A conformal image of the disc, of degree 8

The region is the image of |z| < 1 under f = z + z²/12 + z³/18 + z⁴/24 − z⁶/36 + z⁸/48. Bound the lowest eigenvalue λ of the continuum −∇² with a hard wall.

Bounds are rounded outwards (lower ones down, upper ones up). Gaps and percentages come from the printed bounds.

Here f′ = 1 + z/6 + z²/6 + z³/6 − z⁵/6 + z⁷/6, and 1/6 + 1/6 + 1/6 + 1/6 + 1/6 ≤ 1, so Re f′ > 0 and f is one-to-one. Pulled back to the disc, with z = r exp(iθ), the problem is −∇²ψ = λ|f′|²ψ. The area is π(1 + 1/72 + 1/108 + 1/144 + 1/216 + 1/288) ≤ 1.03820π, so with j = 2.4048255…, Faber–Krahn gives λ ≥ j²/1.03820 ≥ 5.570. The trial state 1 − r² gives λ ≤ 1/(1/6 + 1/864 + 1/2160 + 1/4320 + 1/12096 + 1/25920) ≤ 5.930. The torsion function solves −∇²w₁ = |f′|² term by term:

source | term of w₁ | ∫source×w₁/π
1 | (1 − r²)/4 | 0.127345
r²/36 | (1 − r⁴)/576 | 0.001183
r⁴/36 | (1 − r⁶)/1296 | 0.000593
r⁶/36 | (1 − r⁸)/2304 | 0.000356
r¹⁰/36 | (1 − r¹²)/5184 | 0.000170
r¹⁴/36 | (1 − r¹⁶)/9216 | 0.000099
r/3 × cos θ | (r − r³)/24 × cos θ | 0.001312
r³/18 × cos θ | (r − r⁵)/432 × cos θ | 0.000110
r⁵/18 × cos θ | (r − r⁷)/864 × cos θ | 0.000067
r²/3 × cos 2θ | (r² − r⁴)/36 × cos 2θ | 0.000395
r⁴/18 × cos 2θ | (r² − r⁶)/576 × cos 2θ | 0.000039
−r⁸/18 × cos 2θ | −(r² − r¹⁰)/1728 × cos 2θ | −0.000019
−r¹²/18 × cos 2θ | −(r² − r¹⁴)/3456 × cos 2θ | −0.000011
r³/3 × cos 3θ | (r³ − r⁵)/48 × cos 3θ | 0.000160
−r⁷/18 × cos 3θ | −(r³ − r⁹)/1296 × cos 3θ | −0.000013
−r⁶/18 × cos 4θ | −(r⁴ − r⁸)/864 × cos 4θ | 0.000001
r¹⁰/18 × cos 4θ | (r⁴ − r¹²)/2304 × cos 4θ | −3×10⁻⁷
−r⁵/3 × cos 5θ | −(r⁵ − r⁷)/72 × cos 5θ | 0.000050
r⁹/18 × cos 5θ | (r⁵ − r¹¹)/1728 × cos 5θ | −0.000005
r⁸/18 × cos 6θ | (r⁶ − r¹⁰)/1152 × cos 6θ | 0.000001
r⁷/3 × cos 7θ | (r⁷ − r⁹)/96 × cos 7θ | 0.000024

The last column adds up to m₁ ≤ 0.13186. The disc with the same torsional rigidity πm₁ has a lower level (Kohler-Jobin), so λ ≥ j²/√(8m₁) ≥ 5.6307. Iterate −∇²wₙ₊₁ = |f′|²wₙ exactly, with mₙ = ∫|f′|²wₙ/π and m₀ = area/π. Then wₙ has the energy m₂ₙ₋₁/m₂ₙ, an upper bound, and the variance m₂ₙ₋₂/m₂ₙ − (m₂ₙ₋₁/m₂ₙ)². From below, Payne–Rayner's (∫ψ)² ≥ (4π/λ)∫ψ² gives λ²ⁿ⁺¹ ≥ 4/m₂ₙ, and Temple can use λ₂ ≥ 11.1, twice Faber–Krahn's bound (Krahn–Szegő).

n | m₂ₙ₋₁ | m₂ₙ | variance | Payne–Rayner | Temple | upper | Temple's gap/upper | time so far
1 | 0.13185812 | 0.022422576 | 11.72 | 5.6293 | 3.635 | 5.881 | 38% | 6 ms
2 | 0.0039354550 | 0.00069429617 | 0.17 | 5.6507 | 5.637 | 5.669 | 0.56% | 40 ms
3 | 0.00012260374 | 2.1654130×10⁻⁵ | 0.0058 | 5.6540 | 5.6608 | 5.66192 | 0.020% | 0.1 s

The best mixtures of the first two, three and four iterates put λ in [5.648, 5.663], [5.661622, 5.661666] and [5.661662, 5.661663]. Against the last upper bound, Faber–Krahn is 1.6% too low, and Kohler-Jobin 0.55%.